Seven strictly correlated dipoles in a dome-shaped dot

In the continuous plane, seven dipoles have a density ρ ∝ (1 − r²/4) for r < 2. Pairs at distance d repel with w = 1/d³. V is the least mean repulsion of any plan, a joint distribution of the 7 positions with density ρ.

Bounds on V are rounded outwards (lower ones down, upper ones up), and percentages come from the printed numbers unless stated otherwise.

A first bound uses only ∫r²ρ = 7·(4/3) = 28/3. As Σ_{i<j} d² = 7Σ|r_i|² − |Σr_i|², the mean d² of the 21 pairs is at most (1/3)·(28/3) ≈ 3.11, and since w is falling and convex in d², V is at least 21 times w at that d²: V ≥ 3.82.

Upper bounds. The mean number N(r) within r is 1, 2, … at r = 0.545, 0.787, 0.988, 1.18, 1.36, 1.58. Cut ρ into 1400 thin annuli of equal weight, deal them into 200 equally likely configurations, optimize each one's angles and rotate it at random. Placing dipoles at N(r) = t, 1 + t, 2 + t, … for 0 < t < 1 gives V ≤ 8.906, the zigzag t, 2 − t, 2 + t, 4 − t, 4 + t, … gives 8.571, and annealing the deal gives 8.451 (3 s).

Lower bounds. Suppose w ≥ g = u(r) + u(r′) + Σ_{l≤L} K_l(r, r′) cos lθ at all radii and mutual angles θ, where each kernel K_l is positive semidefinite. Summed over all pairs and self-pairs, its term is a sum of squared multipole moments, which average at least those of ρ (zero for l > 0). So V ≥ 6∫ρu + ½∬ρρK₀ − ½Σ∫ρK_l(r, r). A semidefinite program finds g in 18 radial splines, and interval arithmetic checks it everywhere, lowering it slightly where needed. Gaps to the best plan are relative to its repulsion:
L | unknowns | V ≥ | gap | time | g at r = r′ = 1.1
0 | 171 | 3.646 | 57% | 4 s | 0.094
1 | 342 | 6.528 | 23% | 6 s | 0.256 + 0.270 cos θ
2 | 513 | 7.872 | 6.9% | 7 s | 0.462 + 0.601 cos θ + 0.232 cos 2θ
3 | 684 | 8.347 | 1.2% | 8 s | 0.631 + 0.853 cos θ + 0.414 cos 2θ + 0.127 cos 3θ
4 | 855 | 8.402 | 0.58% | 10 s | 0.705 + 0.963 cos θ + 0.501 cos 2θ + 0.186 cos 3θ + 0.036 cos 4θ
6 | 1197 | 8.405 | 0.54% | 14 s | 0.705 + 0.965 cos θ + 0.504 cos 2θ + 0.186 cos 3θ + 0.035 cos 4θ + 0.001 cos 6θ
8 | 1539 | no gain | 0.54% | 16 s | 0.705 + 0.962 cos θ + 0.501 cos 2θ + 0.186 cos 3θ + 0.037 cos 4θ + 0.001 cos 6θ + 0.002 cos 7θ
Terms of g under 0.0005 in size are left out.

So 8.405 ≤ V ≤ 8.451. What follows is uncertified. In the best plan, multipole fluctuations account for 4% of the unrounded gap (l = 0), 19% (l = 1), 17% (l = 2), 3% (l = 3) and 10% (l = 4). The rest is any other l, w − g on the plan's pairs, and discretization.

The bound's derivative approximates the Kantorovich potential v = δV/δρ; a trap −v would balance the repulsion. The last three columns are averages over the best plan, for a dipole at r and for the count within r:
r | N(r) | ρ | v − v(1.8) | outward force | distance to nearest neighbour | count's variance
0.24 | 0.20 | 1.1 | 5.33 | 1.6 | 1.0 | 0.16
0.42 | 0.60 | 1.1 | 4.96 | 2.6 | 1.0 | 0.24
0.61 | 1.24 | 1.0 | 4.32 | 4.1 | 1.0 | 0.18
0.76 | 1.88 | 0.95 | 3.68 | 4.4 | 1.0 | 0.44
0.9 | 2.55 | 0.89 | 3.05 | 4.3 | 1.0 | 0.34
1 | 3.06 | 0.84 | 2.60 | 4.7 | 1.0 | 0.07
1.1 | 3.59 | 0.78 | 2.16 | 4.3 | 1.1 | 0.24
1.3 | 4.67 | 0.64 | 1.37 | 3.6 | 1.1 | 0.57
1.4 | 5.18 | 0.57 | 1.02 | 3.3 | 1.1 | 0.47
1.5 | 5.66 | 0.49 | 0.715 | 2.9 | 1.2 | 0.22
1.7 | 6.46 | 0.31 | 0.207 | 2.3 | 1.2 | 0.25
1.8 | 6.75 | 0.21 | 0 | 2.0 | 1.3 | 0.19

How closely the rounded series for g follow w at r = r′ = 1.1 (rounded and not yet lowered, they can slightly exceed it):
θ | w | L = 1 | L = 2 | L = 4 | L = 8
15° | 42.232 | 0.517 | 1.243 | 2.219 | 2.218
30° | 5.417 | 0.490 | 1.098 | 1.771 | 1.767
45° | 1.676 | 0.447 | 0.887 | 1.218 | 1.218
60° | 0.751 | 0.391 | 0.647 | 0.732 | 0.733
75° | 0.416 | 0.326 | 0.417 | 0.407 | 0.405
90° | 0.266 | 0.256 | 0.230 | 0.240 | 0.240
105° | 0.188 | 0.186 | 0.106 | 0.171 | 0.174
120° | 0.145 | 0.121 | 0.046 | 0.141 | 0.141
150° | 0.104 | 0.022 | 0.058 | 0.104 | 0.105
180° | 0.094 | −0.014 | 0.093 | 0.093 | 0.094

Each program's dual is a relaxed pair distribution. In any plan 7 + 2⟨Σ_{i<j} cos lθ⟩ is a mean square, but these distributions need to keep it nonnegative only for l ≤ L:
l | L = 1 | L = 2 | L = 4 | L = 8 | plan
1 | 0.1 | 1.0 | 0.2 | 0.2 | 0.2
2 | −29 | 0.9 | 1.9 | 2.0 | 2.2
3 | 23 | −20 | 0.6 | 0.5 | 0.4
4 | 32 | 30 | 0.8 | 0.9 | 2.1
5 | −12 | 10 | 11 | 11 | 10
6 | −7 | 25 | 14 | 17 | 14

Some of the plan's configurations, as radii and angles from the outermost, with their repulsion before rounding:
1.9 at 0°, 1.3 at 178°, 1.2 at 245°, 1.0 at 111°, 0.97 at 313°, 0.84 at 39°, 0.17 at 203°: repulsion 8.58
1.8 at 0°, 1.4 at 176°, 1.2 at 245°, 1.1 at 111°, 0.88 at 311°, 0.75 at 40°, 0.30 at 193°: repulsion 8.49
1.6 at 0°, 1.5 at 176°, 1.3 at 244°, 1.1 at 111°, 0.82 at 308°, 0.69 at 42°, 0.38 at 190°: repulsion 8.48
1.7 at 0°, 1.5 at 163°, 1.5 at 238°, 1.0 at 102°, 0.94 at 299°, 0.56 at 27°, 0.45 at 198°: repulsion 8.35
1.7 at 0°, 1.5 at 172°, 1.4 at 289°, 1.1 at 61°, 0.76 at 229°, 0.59 at 127°, 0.52 at 343°: repulsion 8.31